Testing a trial state with one node for a well between two plateaus

(a) A particle on the line has H = −d²/dx² + V with V = −2 tanh³x + 20 tanh²x − tanh x (ħ²/2m = 1). E₀ < E₁ < … are its levels. Put t = tanh x ∈ (−1, 1), so that t′ = 1 − t² and V = −2t³ + 20t² − t, which tends to 23 on the left and 17 on the right. The state ψ = (t − 1/6)φ with φ = sech⁴x has as many nodes as the eigenfunction of E₁, and mean energy C. Prove or refute the claim E₁ ≤ C.
(b) A particle on the line has H = −d²/dx² + V with V = −4 tanh³x + 20 tanh²x − tanh x (ħ²/2m = 1). Put t = tanh x ∈ (−1, 1), so that t′ = 1 − t² and V = −4t³ + 20t² − t, which tends to 25 on the left and 15 on the right. The state ψ = (t − 1/6)φ with φ = e^(x/2) sech⁴x has as many nodes as the eigenfunction of E₁, and mean energy C. The rest is as in (a).
(c) A particle on the line has H = −d²/dx² + V with V = −9 tanh³x + 20 tanh²x − tanh x (ħ²/2m = 1). Put t = tanh x ∈ (−1, 1), so that t′ = 1 − t² and V = −9t³ + 20t² − t, which tends to 30 on the left and 10 on the right. The state ψ = (t − 1/4)φ with φ = e^x·sech⁴x has as many nodes as the eigenfunction of E₁, and mean energy C. The rest is as in (a).

Bounds are rounded outwards (lower ones down, upper ones up), and C is rounded towards E₁. Gaps and percentages come from the rounded numbers as printed.

(a) The variational principle covers the trial state only if it is orthogonal to the exact lowest state. Here ψ′/φ = −5t² + 2t/3 + 1. Averaging over the normalized φ², (n + 8)⟨tⁿ⁺¹⟩ = n⟨tⁿ⁻¹⟩, so ⟨t⟩ = 0, ⟨t²⟩ = 1/9, ⟨t³⟩ = 0, ⟨t⁴⟩ = 1/33 and ⟨t⁵⟩ = 0. Then
  norm = ⟨t² − t/3 + 1/36⟩ = 1/9 + 1/36 = 5/36
  kinetic = ⟨25t⁴ − 20t³/3 − 86t²/9 + 4t/3 + 1⟩ = 25/33 − 86/81 + 1 = 620/891
  potential = ⟨−2t⁵ + 62t⁴/3 − 139t³/18 + 8t²/9 − t/36⟩ = 62/99 + 8/81 = 646/891
so C = (620/891 + 646/891)/(5/36) = 1688/165 < 10.231.

The Rosen–Morse potential V₀ = 1209t²/64 − 31t/16 has levels eₙ = 1209/64 − (31/8 − n)² − (961/1024)/(31/8 − n)² while 31/8 − n > √62/8, and a continuum from 1085/64. Since
  V − V₀ + 1/6 = −2t³ + 71t²/64 + 15t/16 + 1/6 = (t + 1/4)²(135/64 − 2t) + (t/128 + 107/3072) ≥ 0
min–max gives E₁ ≥ 88969/8464 − 1/6 = 262675/25392. That exceeds C, so the claim is false.

A second Ritz value is always an upper bound. Take φ = e^(x/3) sech³x and the orthogonal χ = (t − 1/9)φ. Matrix elements are taken as (g, Hh) = ∫(g′h′ + Vgh). Averaging over the normalized φ², (n + 6)⟨tⁿ⁺¹⟩ = n⟨tⁿ⁻¹⟩ + (2/3)⟨tⁿ⟩, so ⟨t⟩ = 1/9, ⟨t²⟩ = 29/189, ⟨t³⟩ = 23/567, ⟨t⁴⟩ = 829/15309 and ⟨t⁵⟩ = 911/45927. Then
  (φ, Hφ) = ⟨−2t³ + 29t² − 3t + 1/9⟩ = −46/567 + 841/189 − 1/3 + 1/9 = 2351/567
  (φ, Hχ) = ⟨−2t⁴ + 290t³/9 − 59t²/9 − 23t/9 + 26/81⟩ = −1658/15309 + 6670/5103 − 1711/1701 − 23/81 + 26/81 = 3520/15309
  (χ, Hχ) = ⟨−2t⁵ + 328t⁴/9 − 875t³/81 − 550t²/81 + 103t/81 + 676/729⟩ = −1822/45927 + 271912/137781 − 2875/6561 − 15950/15309 + 103/729 + 676/729 = 209752/137781
  ‖χ‖² = ⟨t² − 2t/9 + 1/81⟩ = 29/189 − 2/81 + 1/81 = 80/567
The Ritz values solve (E − 2351/567)(E − 26219/2430) = 154880/413343, so E₀ ≤ 254063/34020 − √((113003/34020)² + 154880/413343) < 4.091 and E₁ ≤ 254063/34020 + √((113003/34020)² + 154880/413343) < 10.846.

So 10.344 ≤ E₁ ≤ 10.846, a gap of 7.3% of the spacing E₁ − E₀ (6.88). Numerically (uncertified) E₁ ≈ 10.8420. On the same scale the lower bound misses it by 7.2%, and the upper by 0.058%.

(b) Here ψ′/φ = −5t² + 7t/6 + 11/12. Averaging over the normalized φ², (n + 8)⟨tⁿ⁺¹⟩ = n⟨tⁿ⁻¹⟩ + ⟨tⁿ⟩, so ⟨t⟩ = 1/8, ⟨t²⟩ = 1/8, ⟨t³⟩ = 3/80, ⟨t⁴⟩ = 3/80 and ⟨t⁵⟩ = 1/64. Then
  norm = ⟨t² − t/3 + 1/36⟩ = 1/8 − 1/24 + 1/36 = 1/9
  kinetic = ⟨25t⁴ − 35t³/3 − 281t²/36 + 77t/36 + 121/144⟩ = 15/16 − 7/16 − 281/288 + 77/288 + 121/144 = 91/144
  potential = ⟨−4t⁵ + 64t⁴/3 − 70t³/9 + 8t²/9 − t/36⟩ = −1/16 + 4/5 − 7/24 + 1/9 − 1/288 = 797/1440
so C = (91/144 + 797/1440)/(1/9) = 1707/160 > 10.668.

The Rosen–Morse potential V₀ = 456t²/25 − 76t/25 has levels eₙ = 456/25 − (19/5 − n)² − (1444/625)/(19/5 − n)² while 19/5 − n > √38/5, and a continuum from 76/5. Since
  V − V₀ + 9/25 = −4t³ + 44t²/25 + 51t/25 + 9/25 = 4(t + 3/10)²(1 − t) + 4t²/25 ≥ 0
min–max gives E₁ ≥ 12379/1225 − 9/25 = 11938/1225.

Take φ = e^(x/2) sech³x and the orthogonal χ = (t − 1/6)φ. Averaging over the normalized φ², (n + 6)⟨tⁿ⁺¹⟩ = n⟨tⁿ⁻¹⟩ + ⟨tⁿ⟩, so ⟨t⟩ = 1/6, ⟨t²⟩ = 1/6, ⟨t³⟩ = 1/16, ⟨t⁴⟩ = 1/16 and ⟨t⁵⟩ = 1/32. Then
  (φ, Hφ) = ⟨−4t³ + 29t² − 4t + 1/4⟩ = −1/4 + 29/6 − 2/3 + 1/4 = 25/6
  (φ, Hχ) = ⟨−4t⁴ + 98t³/3 − 28t²/3 − 25t/12 + 11/24⟩ = −1/4 + 49/24 − 14/9 − 25/72 + 11/24 = 25/72
  (χ, Hχ) = ⟨−4t⁵ + 112t⁴/3 − 142t³/9 − 49t²/9 + 65t/36 + 121/144⟩ = −1/8 + 7/3 − 71/72 − 49/54 + 65/216 + 121/144 = 629/432
  ‖χ‖² = ⟨t² − t/3 + 1/36⟩ = 1/6 − 1/18 + 1/36 = 5/36
The Ritz values solve (E − 25/6)(E − 629/60) = 125/144, so E₀ ≤ 293/40 − √((379/120)² + 125/144) < 4.033 and E₁ ≤ 293/40 + √((379/120)² + 125/144) < 10.618. That is less than C, so the claim is true here.

So 9.745 ≤ E₁ ≤ 10.618, a gap of 13% of the spacing E₁ − E₀ (6.67). Numerically (uncertified) E₁ ≈ 10.5976. On the same scale the lower bound misses it by 13%, and the upper by 0.31%.

(c) Here ψ′/φ = −5t² + 2t + 3/4. Averaging over the normalized φ², (n + 8)⟨tⁿ⁺¹⟩ = n⟨tⁿ⁻¹⟩ + 2⟨tⁿ⟩, so ⟨t⟩ = 1/4, ⟨t²⟩ = 1/6, ⟨t³⟩ = 1/12, ⟨t⁴⟩ = 2/33 and ⟨t⁵⟩ = 5/132. Then
  norm = ⟨t² − t/2 + 1/16⟩ = 1/6 − 1/8 + 1/16 = 5/48
  kinetic = ⟨25t⁴ − 20t³ − 7t²/2 + 3t + 9/16⟩ = 50/33 − 5/3 − 7/12 + 3/4 + 9/16 = 305/528
  potential = ⟨−9t⁵ + 49t⁴/2 − 185t³/16 + 7t²/4 − t/16⟩ = −15/44 + 49/33 − 185/192 + 7/24 − 1/64 = 241/528
so C = (305/528 + 241/528)/(5/48) = 546/55 > 9.92.

Let ξ = P exp(−∫W dx) have one node. States that vanish at ξ's node form a subspace of codimension one, on which Barta's argument works on each side, so E₁ ≥ inf U with U = Hξ/ξ = V + W′ − W² + (2WP′ − P″)/P. W is chosen to cancel the pole, and primes mean d/dx. Take P = t − 1/6 and W = 2t − 1/2. Then
  2WP′ − P″ = −6t³ + t² + 6t − 1 = (6 − 6t²)(t − 1/6)
  V + W′ − W² = −9t³ + 14t² + t + 7/4
  U = −9t³ + 8t² + t + 31/4
  U − 61/8 = −9t³ + 8t² + t + 1/8 = (t + 1/16)²(291/32 − 9t) + (1/32)(t − 13/8)² + 57/8192 ≥ 0
so E₁ ≥ 61/8 > 7.62.

Take φ = e^x·sech²x and the orthogonal χ = (t − 1/2)φ. Averaging over the normalized φ², (n + 4)⟨tⁿ⁺¹⟩ = n⟨tⁿ⁻¹⟩ + 2⟨tⁿ⟩, so ⟨t⟩ = 1/2, ⟨t²⟩ = 2/5, ⟨t³⟩ = 3/10, ⟨t⁴⟩ = 9/35 and ⟨t⁵⟩ = 3/14. Then
  (φ, Hφ) = ⟨−9t³ + 24t² − 5t + 1⟩ = −27/10 + 48/5 − 5/2 + 1 = 27/5
  (φ, Hχ) = ⟨−9t⁴ + 61t³/2 − 18t² + 3t/2 + 1/2⟩ = −81/35 + 183/20 − 36/5 + 3/4 + 1/2 = 31/35
  (χ, Hχ) = ⟨−9t⁵ + 38t⁴ − 141t³/4 + 7t² + 7t/4 + 1/4⟩ = −27/14 + 342/35 − 423/40 + 14/5 + 7/8 + 1/4 = 167/140
  ‖χ‖² = ⟨t² − t + 1/4⟩ = 2/5 − 1/2 + 1/4 = 3/20
The Ritz values solve (E − 27/5)(E − 167/21) = 3844/735, so E₀ ≤ 701/105 − √((134/105)² + 3844/735) < 4.06 and E₁ ≤ 701/105 + √((134/105)² + 3844/735) < 9.30. That is less than C, so the claim is true here.

So 7.62 ≤ E₁ ≤ 9.30, a gap of 31% of the spacing E₁ − E₀ (5.46). Numerically (uncertified) E₁ ≈ 9.220. On the same scale the lower bound misses it by 29%, and the upper by 1.5%.